TM gap above band 4 of a square photonic crystal of round rods, with plane group p4

Light in the plane of an infinite crystal obeys −∇²E = (2πν)² εE, for the field perpendicular to the plane, where ν is 1 over the vacuum wavelength. The cell is spanned by perpendicular vectors of length 1. With centres in fractional coordinates, ε = 12 in discs of radius 0.08 centred at (0.2, 0.65), (0.35, 0.2), (0.65, 0.8) and (0.8, 0.35); ε = 12 in a disc of radius 0.06 centred at (1/2, 1/2); and ε = 1 elsewhere. Bound max ν₄(k) and min ν₅(k) over the Brillouin zone.

Bounds, including that on |k|, are rounded outwards (lower ones down, upper ones up). So are the percentages that bound gap/midgap, which come from the printed bounds on ν.

Wave vectors are listed in the reciprocal basis, so exp(2πi G·r) is periodic for integers G = (h, j), and |G|² = h² + j². The discs fill f = 4×π×0.08² ≈ 0.08042 and π×0.06² ≈ 0.01131 of the cell. So ε has mean 2.009 and Fourier coefficients 11 × Σ f F S, where F = 2J₁(x)/x at x = 2π|G| × radius, and S is the mean of exp(−2πi G·r) over the centres. These are the first few, with each entry calculated from unrounded values:

G | G² | x | F | S | coefficient
(1, 0) | 1 | 0.50, 0.38 | 0.969, 0.982 | −0.139, −1 | −0.242
(1, 1) | 2 | 0.71, 0.53 | 0.938, 0.965 | −0.182, 1 | −0.031
(2, 0) | 4 | 1.01, 0.75 | 0.879, 0.931 | −0.559, 1 | −0.319
(2, 1) | 5 | 1.12, 0.84 | 0.850, 0.914 | 0.880, −1 | 0.548
(1, 2) | 5 | 1.12, 0.84 | 0.850, 0.914 | −0.5, −1 | −0.490
(2, 2) | 8 | 1.42, 1.07 | 0.768, 0.864 | 0.25, 1 | 0.277
(3, 0) | 9 | 1.51, 1.13 | 0.741, 0.848 | 0.071, −1 | −0.059

Write [g] for a function's matrix in the kept plane waves. Ritz's method, with [ε], gives upper bounds. By Cauchy–Schwarz, multiplication by a positive g is at least the operator that is [1/g]⁻¹ on those waves and 0 on the rest. Apply that to g = c − ε, with a constant c > 12. The omitted waves then decouple and see ε = c. So replacing [ε] by c − [1/g]⁻¹ gives lower bounds, so long as each omitted wave has |k + G|² ≥ cν².

Symmetry and time reversal leave 1/4 of the zone, a triangle with corners Γ = (0, 0), M = (1/2, 1/2) and M′ = (1/2, −1/2). There |k| ≤ 0.708, so c = (least omitted |G| − 0.708)²/0.82², rounded down, serves up to ν = 0.82. Where a coarse search puts the edges:

waves | next G² | c | ν₄ at (1/8, −1/8) | ν₅ at Γ | time
13 | 5 | 3.47 | ≤ 0.667, no lower bound | ≤ 0.769, no lower bound | 3 ms
45 | 16 | 16.1 | [0.537, 0.617] | [0.590, 0.734] | 8 ms
137 | 45 | 53.5 | [0.5984, 0.6054] | [0.698, 0.712] | 32 ms
349 | 113 | 146 | [0.6031, 0.6050] | [0.7064, 0.7088] | 0.3 s

With 349 waves, the symmetry points and corners have:

k | vacuum ν² | ν₄ | ν₅
Γ | 0, 1 (×4) | [0.591, 0.594] | [0.706, 0.709]
X = (1/2, 0) | 1/4 (×2), 5/4 (×4) | [0.598, 0.600] | [0.740, 0.744]
M | 1/2 (×4), 5/2 (×8) | [0.514, 0.516] | [0.763, 0.766]

The quadratic form is convex in k. So on a triangle, the top Ritz value in the centre's four lowest states is greatest at a corner, and bounds ν₄ from above. Five triangles give ν₄ ≤ 0.6457:

corners | its ν there
Γ, (1/4, 1/4), (1/2, 0) | 0.6223, 0.6152, 0.6146
Γ, (1/2, 0), (1/4, −1/4) | 0.6190, 0.6286, 0.6152
(1/4, −1/4), (1/2, −1/4), M′ | 0.6203, 0.5781, 0.5262
(1/4, −1/4), (1/2, 0), (1/2, −1/4) | 0.6057, 0.6279, 0.5794
(1/4, 1/4), M, (1/2, 0) | 0.6093, 0.5419, 0.6457

For ν₅, take the lower-bound form, replace it by its tangent in k at the centre, and add a large penalty, of rank four, on its own four lowest states there. The least eigenvalue is then at most ν₅², and concave in k, so it's least at a corner. Five triangles give ν₅ ≥ 0.6708:

corners | its ν there
Γ, (1/4, 1/4), (1/4, 0) | 0.6853, 0.7303, 0.7197
Γ, (1/2, 0), (1/4, −1/4) | 0.6708, 0.7269, 0.7311
(1/4, −1/4), (1/2, 0), M′ | 0.7369, 0.7153, 0.7496
(1/4, 0), (1/4, 1/4), (1/2, 0) | 0.7219, 0.7287, 0.7295
(1/4, 1/4), M, (1/2, 0) | 0.7364, 0.7507, 0.7114

Now bisect the worst cell repeatedly, each half keeping its parent's bound if that is better.

triangles | max ν₄ ≤ | min ν₅ ≥ | gap/midgap ≥ | time
1 + 1 | 0.7017 | 0.6331 | not proved | 0.1 s
5 + 5 | 0.6457 | 0.6708 | 3.8% | 0.6 s
20 + 20 | 0.6114 | 0.7062 | 14.3% | 2.2 s
80 + 80 | 0.6066 | 0.7064 | 15.2% | 9.0 s
240 + 80 | 0.6064 | 0.7064 | 15.2% | 13 s

So 0.6064 < ν < 0.7064 has no TM mode. Conversely ν₄ ≥ 0.6042 at (3/16, 1/8) and ν₅ ≤ 0.7088 at Γ, which encloses both edges and limits the ratio to 16.0%. Before rounding, the cutoff's uncertainty in those two levels makes up 94% of the enclosures' combined width. Those two Ritz states hold 87% and 70% of their electric energy where ε = 12.

TE modes fill this gap: band 2 runs from below 0.471 at X = (1/2, 0) to above 0.819 at Γ.

With 145 waves and other sizes:

radius | max ν₄ | min ν₅
0.065, 0.045 | [0.667, 0.686] | [0.789, 0.817]
0.075, 0.055 | [0.615, 0.631] | [0.723, 0.744]
0.085, 0.065 | [0.574, 0.587] | [0.666, 0.682]
0.095, 0.075 | [0.539, 0.551] | [0.617, 0.630]

Raising ε anywhere lowers every frequency, so 0.631 < ν < 0.666 stays free of TM modes even if each radius errs independently by up to 0.005.